Covering a molecule with small reduced density matrices: 8 electrons in 7 orbitals of malonaldehyde enol with its C3–C4 bond stretched to 1.85 Å

Malonaldehyde enol (C₃H₄O₂, SMILES O=C/C=C\O, with its heavy atoms numbered from the left), with its C3–C4 bond stretched from 1.34 to 1.85 Å. Bond lengths in Å: O1–C2 1.21; C3–H7 1.08. We keep 8 electrons in 7 localized RHF/6-31G* orbitals, and freeze the other 30. Filled in the mean field: 1 = σ(C3–H7), 2 = σ(C3–C4), 3 = π(O1–C2), 4 = π(C3–C4). Empty: 5 = σ*(C3–C4), 6 = π*(O1–C2), 7 = σ*(C3–H7).

H = Σ h_pq E_pq + ½ Σ (pq|rs)(E_pq E_rs − δ_qr E_ps), where E_pq = a_p†a_q + b_p†b_q, and a and b annihilate up and down electrons. Our bounds are for this finite model, defined by these rounded integrals, with h_pq = h_qp, (pq|rs) = (qp|rs) = (rs|pq) and all others zero. Repulsion integrals under 10 were replaced by their mean field. All energies are in millihartree.
h11 = −3295, h22 = −3078, h33 = −2350, h44 = −2750, h55 = −2705, h66 = −2177, h77 = −2342, h12 = −112, h15 = −18, h17 = −326, h25 = −297, h27 = −31, h34 = −52, h36 = 92, h46 = −171, h57 = −52
(11|11) = 703, (11|22) = 344, (11|33) = 220, (11|44) = 398, (11|55) = 425, (11|66) = 282, (11|77) = 647, (22|22) = 614, (22|33) = 183, (22|44) = 395, (22|55) = 560, (22|66) = 243, (22|77) = 342, (33|33) = 603, (33|44) = 235, (33|55) = 206, (33|66) = 485, (33|77) = 217, (44|44) = 414, (44|55) = 431, (44|66) = 312, (44|77) = 386, (55|55) = 595, (55|66) = 279, (55|77) = 422, (66|66) = 521, (66|77) = 279, (77|77) = 649
(12|12) = 12, (14|14) = 29, (15|15) = 28, (17|17) = 154, (24|24) = 33, (25|25) = 149, (27|27) = 14, (34|34) = 10, (36|36) = 129, (45|45) = 21, (46|46) = 49, (47|47) = 16, (57|57) = 25
(11|15) = −13, (11|17) = 16, (11|25) = 100, (11|27) = 32, (11|36) = −28, (11|46) = 69, (22|12) = 21, (22|15) = 34, (22|17) = 71, (22|25) = −44, (22|27) = −15, (22|34) = −19, (22|36) = −34, (22|46) = 57, (22|57) = 11, (33|15) = −14, (33|17) = 15, (33|25) = 29, (33|34) = 14, (33|36) = 107, (33|46) = −63, (33|57) = −12, (44|12) = 10, (44|17) = 79, (44|25) = 55, (44|36) = −45, (44|46) = 47, (44|57) = −10, (55|12) = 19, (55|15) = 23, (55|17) = 104, (55|25) = 33, (55|34) = −15, (55|36) = −38, (55|46) = 69, (66|15) = −11, (66|17) = 42, (66|25) = 51, (66|34) = 32, (66|36) = −16, (66|46) = −62, (66|57) = −18, (77|15) = −11, (77|17) = −12, (77|25) = 100, (77|27) = 28, (77|36) = −28, (77|46) = 65
(12|15) = 16, (12|17) = 18, (12|25) = 10, (12|57) = 11, (14|16) = 15, (14|24) = 12, (14|47) = 18, (14|67) = 11, (15|57) = 21, (16|47) = 10, (17|25) = 38, (17|27) = −11, (17|36) = −12, (17|46) = 24, (24|26) = 10, (24|45) = 10, (25|27) = 10, (25|46) = 19, (25|57) = −12, (27|57) = 14, (34|36) = −22, (34|46) = −16

We want to raise a lower bound on the energy E of the lowest singlet by treating small clusters of orbitals exactly. Which clusters should they be, and how much does it matter that they agree where they overlap? The variational 2-RDM (two-electron reduced density matrix) lower bound, or bootstrap, is a semidefinite program. Its unknowns are the one- and two-body moments (expectation values), and it minimizes ⟨H⟩ under conditions that the true state meets. The moments that it finds, the minimizer, need not be those of any state. They can be taken real, and averaged over spin rotations and the changes of orbitals' signs that leave H unchanged. We start with the sum rules ⟨N⟩ = 8, ⟨E_pq N⟩ = 8⟨E_pq⟩ and ⟨S²⟩ = 0, and with ⟨O†O⟩ ≥ 0 for every O that removes two electrons (the P condition), adds two (Q) or moves one (G). At each step we try several further conditions, and keep the cheapest that gains at least nine tenths as much as the best.

For orbital 1, say, α1 = a1†a1, β1 = b1†b1, α1′ = 1 − α1, n1 = E11, m1 = 2 − n1, S1 is its spin, and z1, s1 and d1 project on zero, single and double occupation. A configuration lists the number of electrons in each orbital. The upper bound comes from a truncated configuration-interaction (CI) trial state, here multireference CISD (up to two electrons moved from 2222000, 2202020 or 2022200), at −13736.135. Its main configurations, with their weights rounded down, are 2222000 95.4%, 2202020 1.7%, 2022200 1.2%, 0222002 0.66%, 2212010 0.16%, 2220020 0.16%. We build several such states with the help of full CI, which is affordable here, and pick one with a small error. Full CI also guides the search, by showing how much is left to gain. Numbers are computed in floating point unless they are called proved. Proved bounds are rounded outwards. Unproved energies and gains can be off by 1 in their last digit, as we round them so that they add up. Working uses the printed numbers, an expectation value given without working uses the unrounded moments, and a 0 may be a small number rounded.

Step 1. P, Q and G give −13739.437, which leaves a gap of 3.302. We show a few of the moments, rounded, in units of 10⁻⁴. We mostly pick ones that differ a lot from the trial state's, or that a test below depends on.
moment | meaning | trial state | minimizer
z4 | π(C3–C4) empty | 23 | 56
m1n5 | holes in σ(C3–H7) times electrons in σ*(C3–C4) | 25 | 132
m1n7 | holes in σ(C3–H7) times electrons in σ*(C3–H7) | 301 | 340
m4n5 | holes in π(C3–C4) times electrons in σ*(C3–C4) | 29 | 163
n5n6 | electrons in σ*(C3–C4) times electrons in π*(O1–C2) | 18 | 210
S4·S7 | spin correlation of π(C3–C4) and σ*(C3–H7) | 2 | 6
E64² | a pair from π(C3–C4) to π*(O1–C2) | −806 | −1050
Against the trial state, the minimizer changes the terms of H that move no electrons by +4.99. Among the others, it saves most on moving a pair from π(C3–C4) to π*(O1–C2) (−1.19), then a pair from π(C3–C4) to σ*(C3–C4) (−1.06), then a pair from σ(C3–H7) to σ*(C3–C4) (−1.00).
With K = n5 + n6 + n7 electrons excited, ⟨K(K − 1)⟩/⟨K⟩ would be 1 for double excitations alone. It is 1.03 in the trial state and 1.70 in the minimizer, whose excitations come in larger bunches.

Erdahl's T1 condition is ⟨O†O + OO†⟩ ≥ 0 for any sum O of products of three annihilators. The three-body terms cancel. T2 is like T1, but for products of a creator followed by two annihilators. The negative eigenvalues of the whole T1 matrix, over spin orbitals, add up to −731 in those units, with most weight on products of the orbitals 157 (12%), 167 (9%), 466 (7%) and 245 (7%). Those of T2 add up to −4962, led by 3†46 (4%), 4†23 (3%), 2†17 (3%) and 3†45 (3%).

To find the numbered tests, we scan thousands of simple inequalities at the minimizer, and pick a few that it breaks, favouring short ones with a large estimated gain.

(1) An odd number of electrons in σ(C3–H7), σ*(C3–C4) and σ*(C3–H7) leaves a net spin. With Y = m1 − n5 − n7 + 1 and T = S1 + S5 + S7, Y + 2Tz is odd, so its square is at least 1, and averaging over rotations gives 3Y² + 4T² ≥ 3.
⟨Y²⟩ = ⟨1 + 3 m1 − n5 − n7 + 2 z1 + 2 d5 + 2 d7 − 2 m1n5 − 2 m1n7 + 2 n5n7⟩ = 10000 + 3(180) − 359 − 187 + 2(83) + 2(166) + 2(81) − 2(132) − 2(340) + 2(93) = 9896
⟨T²⟩ = ⟨¾ s1 + ¾ s5 + ¾ s7 + 2 S1·S5 + 2 S1·S7 + 2 S5·S7⟩ = ¾(14) + ¾(27) + ¾(25) + 2(−1) + 2(−12) + 2(−5) = 13.5
⟨3Y² + 4T² − 3⟩ = 3(9896) + 4(13.5) − 30000 = −258, which is impossible. The trial state gives 24.7.

(2) W = S4·S6 − 3 S4·S7 vanishes unless π(C3–C4) has an unpaired electron. If only orbital 6 has one too, W ≥ −¾, and if only 7 has, W ≥ −¾. If both have, W is −½ in the quartet and ½ ± ½√13 in the doublets. So, rounding down, W ≥ −(11/8) s4.
⟨(11/8) s4 + S4·S6 − 3 S4·S7⟩ = (11/8)(5) + (−4) − 3(6) ≈ −15.1, which is impossible. The trial state gives 7.8.

We can ask that a few orbitals have a positive reduced density matrix, with only the electron numbers and spins that the other orbitals can complete. Its higher moments are new unknowns, shared with any other condition on those orbitals.
A condition's cost is its number of Lagrange multipliers: one for an equation or inequality, and r(r + 1)/2 for each spin block with r rows, which makes 3724 for P, Q and G. Its least eigenvalue is that of its matrix at the current minimizer, in the moments' units, with a row for each distinct product of operators. Its gain is the rise in the bound when we add it and solve again. A density matrix has a row for each allowed state. Higher moments are chosen to make the least eigenvalue as large as possible, even where kept conditions share them.
We rank the small sets of orbitals by an estimate of their gain, and try the leading ones and a few others. Once we have kept two sets of four orbitals, we rank only sets of three, and try a set of four only if a test points to it or it was a runner-up in the last step.
condition | cost | least eigenvalue | gain
density matrix of {1,2,7} | 105 | −1.7 | 0.501
density matrix of {1,5,7} | 105 | −0.96 | 0.643
density matrix of {3,4,6} | 105 | −2.3 | 0.764
density matrix of {4,6,7} | 105 | −0.58 | 0.033
density matrix of {5,6,7} | 105 | −0.29 | 0.007
density matrix of {1,2,5,7} | 902 | −0.71 | 1.154
density matrix of {1,4,6,7} | 902 | −0.60 | 1.019
We keep the density matrix of {1,2,5,7}, and the gap falls to 2.148.

T2′ extends T2 by letting each of its two squares add its own single annihilators, on any of the same orbitals, to O. Braces limit O to some orbitals. Doublet or quartet limits O to that spin. An independent density matrix keeps its higher moments to itself, which matters only if it has two or more orbitals in common with another. Three-positivity is ⟨O†O⟩ ≥ 0 for every O with terms of degree one and three, with the three-body moments as new unknowns.
How much of that density matrix was needed? Each of these follows from it, and is tried in its place.
condition | cost | least eigenvalue | gain | part of its gain
T1 on {1,2,5,7} | 220 | −22 | 0.714 | 62%
quartet T2 on {1,2,5,7} | 300 | −20 | 0.675 | 58%
density matrices of {1,2,5}, {1,2,7}, {1,5,7} and {2,5,7} | 420 | −1.8 | 0.853 | 74%
independent density matrices of {1,2,5}, {1,2,7}, {1,5,7} and {2,5,7} | 420 | – | 0.822 | 71%
T2′ on {1,2,5,7} | 2928 | −35 | 1.010 | 88%
T1 on {1,2,5,7} plus T2′ on {1,2,5,7} | 3148 | – | 1.013 | 88%
three-positivity on {1,2,5,7} | 5732 | −27 | 1.129 | 98%

Step 2.
moment | meaning | trial state | minimizer
z1 | σ(C3–H7) empty | 71 | 78
z4 | π(C3–C4) empty | 23 | 50
m4n5 | holes in π(C3–C4) times electrons in σ*(C3–C4) | 29 | 155
n5n6 | electrons in σ*(C3–C4) times electrons in π*(O1–C2) | 18 | 156
E64 | an electron from π(C3–C4) to π*(O1–C2) | −50 | −99
⟨K(K − 1)⟩/⟨K⟩ is 1.43, against 1.03 in the trial state.

(3) The spin of π(C3–C4) can't pair fully with σ(C3–H7) and π*(O1–C2) at once. They have spin j ≤ 1, and its product with a spin ½ is at least −(j + 1)/2. So S4·(S1 + S6) ≥ −s4.
⟨s4 + S1·S4 + S4·S6⟩ = 6 + (−5) + (−5) = −4, which is impossible. The trial state gives 2.5.

(4) This tests the amplitude for moving two electrons from σ(C3–H7) and π*(O1–C2) to π(C3–C4) and σ*(C3–H7) with the T2 operators u = b1†a1a7 and v = b4†a1a6, writing (u,v) for ⟨u†v + vu†⟩.
(u,u) = ⟨α1β1′α7 + α1′β1α7′⟩ = ⟨½ m1 − z1 + ⅔ S1·S7⟩ = ½(177) − 78 + ⅔(−14) ≈ 1.2
(v,v) = ⟨α1β4′α6 + α1′β4α6′⟩ = ⟨½ m1 − ¼ m1m4 − ¼ m1n6 + ¼ m4n6 + ⅓ S1·S4 + ⅓ S1·S6 + ⅓ S4·S6⟩ = ½(177) − ¼(57) − ¼(72) + ¼(197) + ⅓(−5) + ⅓(6) + ⅓(−5) ≈ 104
(u,v) = ⟨−a7†b4†b1a6⟩ = ⟨−⅓ E41E76 − ⅙ E71E46⟩ = −⅓(−116) − ⅙(84) ≈ 24.7
For O = 6u − v, (O,O) = 36(1.2) + 104 − 12(24.7) ≈ −149, which is impossible. The trial state gives 54.

condition | cost | least eigenvalue | gain if independent | gain
density matrix of {1,4,6} | 105 | −0.48 | – | 0.057
density matrix of {2,3,4} | 105 | −1.9 | – | 0.146
density matrix of {2,3,6} | 105 | −0.09 | – | 0.002
density matrix of {2,4,6} | 105 | −1.5 | – | 0.185
density matrix of {3,4,6} | 105 | −2.0 | – | 0.604
density matrix of {1,4,6,7} | 902 | −0.40 | 0.616 | 0.730
density matrix of {2,3,4,6} | 902 | −0.79 | – | 0.714
density matrix of {3,4,6,7} | 902 | −0.63 | – | 0.751
We keep the density matrix of {3,4,6,7}, and the gap falls to 1.397.

Step 3.
moment | meaning | trial state | minimizer
z4 | π(C3–C4) empty | 23 | 34
m4n5 | holes in π(C3–C4) times electrons in σ*(C3–C4) | 29 | 115
n5n6 | electrons in σ*(C3–C4) times electrons in π*(O1–C2) | 18 | 112
E64² | a pair from π(C3–C4) to π*(O1–C2) | −806 | −938
E41E76 | electrons from σ(C3–H7) to π(C3–C4) and from π*(O1–C2) to σ*(C3–H7) | −72 | −101
⟨K(K − 1)⟩/⟨K⟩ is 1.30, against 1.03 in the trial state.

The negative eigenvalues of T1 add up to −353, led by 167 (16%), 457 (11%), 245 (10%) and 455 (7%). Those of T2 add up to −2119, led by 4†23 (4%), 3†45 (3%), 2†45 (3%) and 1†45 (3%).

(5) This tests the amplitude for moving two electrons from σ(C3–H7) and π*(O1–C2) to π(C3–C4) and σ*(C3–H7) with the T2 operators u = b1†a1a7, v = b4†a4a7 and w = b4†a1a6.
(u,u) = ⟨α1β1′α7 + α1′β1α7′⟩ = ⟨½ m1 − z1 + ⅔ S1·S7⟩ = ½(174) − 77 + ⅔(−13) ≈ 1.3
(v,v) = ⟨α4β4′α7 + α4′β4α7′⟩ = ⟨½ m4 − z4 + ⅔ S4·S7⟩ = ½(81) − 34 + ⅔(2) ≈ 7.8
(w,w) = ⟨α1β4′α6 + α1′β4α6′⟩ = ⟨½ m1 − ¼ m1m4 − ¼ m1n6 + ¼ m4n6 + ⅓ S1·S4 + ⅓ S1·S6 + ⅓ S4·S6⟩ = ½(174) − ¼(50) − ¼(74) + ¼(122) + ⅓(−4) + ⅓(4) + ⅓(−9) = 83.5
(u,v) = ⟨−a1†b4†b1a4⟩ = ⟨⅔ S1·S4⟩ = ⅔(−4) ≈ −2.7
(u,w) = ⟨−a7†b4†b1a6⟩ = ⟨−⅓ E41E76 − ⅙ E71E46⟩ = −⅓(−101) − ⅙(75) ≈ 21.2
(v,w) = ⟨a4†a7†a6a1⟩ = ⟨⅙ E41E76 − ⅙ E71E46⟩ = ⅙(−101) − ⅙(75) ≈ −29.3
For O = 4u − 3v − 2w, (O,O) = 16(1.3) + 9(7.8) + 4(83.5) − 24(−2.7) − 16(21.2) + 12(−29.3) = −201, which is impossible. The trial state gives 91.

condition | cost | least eigenvalue | gain if independent | gain
density matrix of {1,4,7} | 105 | −0.23 | 0.024 | 0.047
density matrix of {2,3,4} | 105 | −0.86 | 0.031 | 0.035
density matrix of {2,4,6} | 105 | −0.78 | 0.041 | 0.046
density matrix of {2,5,6} | 105 | −0.17 | 0.004 | 0.012
density matrix of {1,4,6,7} | 902 | −0.35 | 0.494 | 0.647
We keep the density matrix of {1,4,6,7}, and the gap falls to 0.750.

Step 4.
moment | meaning | trial state | minimizer
m2m4 | holes in σ(C3–C4) times holes in π(C3–C4) | 8 | 76
n5n6 | electrons in σ*(C3–C4) times electrons in π*(O1–C2) | 18 | 96
E43² | a pair from π(O1–C2) to π(C3–C4) | 109 | 117
E71² | a pair from σ(C3–H7) to σ*(C3–H7) | −1647 | −1672
E62E54 | electrons from σ(C3–C4) to π*(O1–C2) and from π(C3–C4) to σ*(C3–C4) | 252 | 391
Against the trial state, the minimizer changes the terms of H that move no electrons by +1.98. Among the others, it saves most on moving a pair from σ(C3–H7) to σ*(C3–H7) (−0.38), then two electrons from σ(C3–C4) and π(C3–C4) to σ*(C3–C4) and π*(O1–C2) (−0.29), then a pair from σ(C3–C4) to σ*(C3–C4) (−0.29).
⟨K(K − 1)⟩/⟨K⟩ is 1.20, against 1.03 in the trial state.

(6) This tests the amplitude for moving a pair from π(O1–C2) to π(C3–C4) with the T2 operators u = a4†a2a3, v = b2†a3b4 and w = b3†a2b4.
(u,u) = ⟨α2α3α4′ + α2′α3′α4⟩ = ⟨½ m4 + ¼ m2m3 − ¼ m2m4 − ¼ m3m4 + ⅓ S2·S3 − ⅓ S2·S4 − ⅓ S3·S4⟩ = ½(70) + ¼(11) − ¼(76) − ¼(6) + ⅓(0) − ⅓(4) − ⅓(−1) = 16.25
(v,v) = ⟨β2′α3β4 + β2α3′β4′⟩ = ⟨½ m2 − ¼ m2m3 − ¼ m2m4 + ¼ m3m4 + ⅓ S2·S3 − ⅓ S2·S4 − ⅓ S3·S4⟩ = ½(300) − ¼(11) − ¼(76) + ¼(6) + ⅓(0) − ⅓(4) − ⅓(−1) ≈ 129
(w,w) = ⟨α2β3′β4 + α2′β3β4′⟩ = ⟨½ m3 − ¼ m2m3 + ¼ m2m4 − ¼ m3m4 + ⅓ S2·S3 − ⅓ S2·S4 − ⅓ S3·S4⟩ = ½(387) − ¼(11) + ¼(76) − ¼(6) + ⅓(0) − ⅓(4) − ⅓(−1) ≈ 207
(u,v) = ⟨−a4†b4†b2a2⟩ = ⟨−½ E42²⟩ = −½(59) = −29.5
(u,w) = ⟨a4†b4†b3a3⟩ = ⟨½ E43²⟩ = ½(117) = 58.5
(v,w) = ⟨−a3†b3†b2a2⟩ = ⟨−½ E32²⟩ = −½(−8) = 4
For O = 4u + v − w, (O,O) = 16(16.25) + 129 + 207 + 8(−29.5) − 8(58.5) − 2(4) = −116, which is impossible. The trial state gives 165.

condition | cost | least eigenvalue | gain if independent | gain
density matrix of {1,2,6} | 105 | 0.18 | 0.000 | 0.000
density matrix of {2,3,4} | 105 | −1.1 | 0.030 | 0.035
density matrix of {2,4,5} | 105 | −0.75 | 0.014 | 0.019
density matrix of {2,4,6} | 105 | −0.82 | 0.045 | 0.056
density matrix of {3,4,5} | 105 | −0.64 | 0.018 | 0.021
We keep the density matrix of {2,4,6}, and the gap falls to 0.694.

In one more step we solve with 5 conditions, but the one that we would keep narrows the gap by only 1%. We stop without it.

These four additions cost 2811. Leaving out each addition in turn would lose 0.840, 0.526, 0.657 and 0.056. For comparison, P, Q and G would leave 1.479 with the density matrices of all triples at a cost of 3675, or 1.114 with all of T1 at a cost of 6958, or 0.235 with all of T2′ at a cost of 74781.

For the conditions that we kept, the Lagrange multipliers write H as a constant plus terms with nonnegative expectation values (a sum-of-squares certificate, too long to print). Rounding them and the trial state, checking in exact arithmetic and rounding the result outwards proves −13736.830 ≤ E ≤ −13736.134.
Evaluating the certificate in the trial state shows where the remaining gap is, rounded so as to add up: 0.039 in P, 0.070 in Q, 0.436 in G, 0.019 in the density matrix of {1,2,5,7}, 0.054 in the density matrix of {3,4,6,7}, 0.039 in the density matrix of {1,4,6,7} and 0.037 in the density matrix of {2,4,6}. Full CI gives −13736.329, so 0.194 of the gap is the trial state's own error.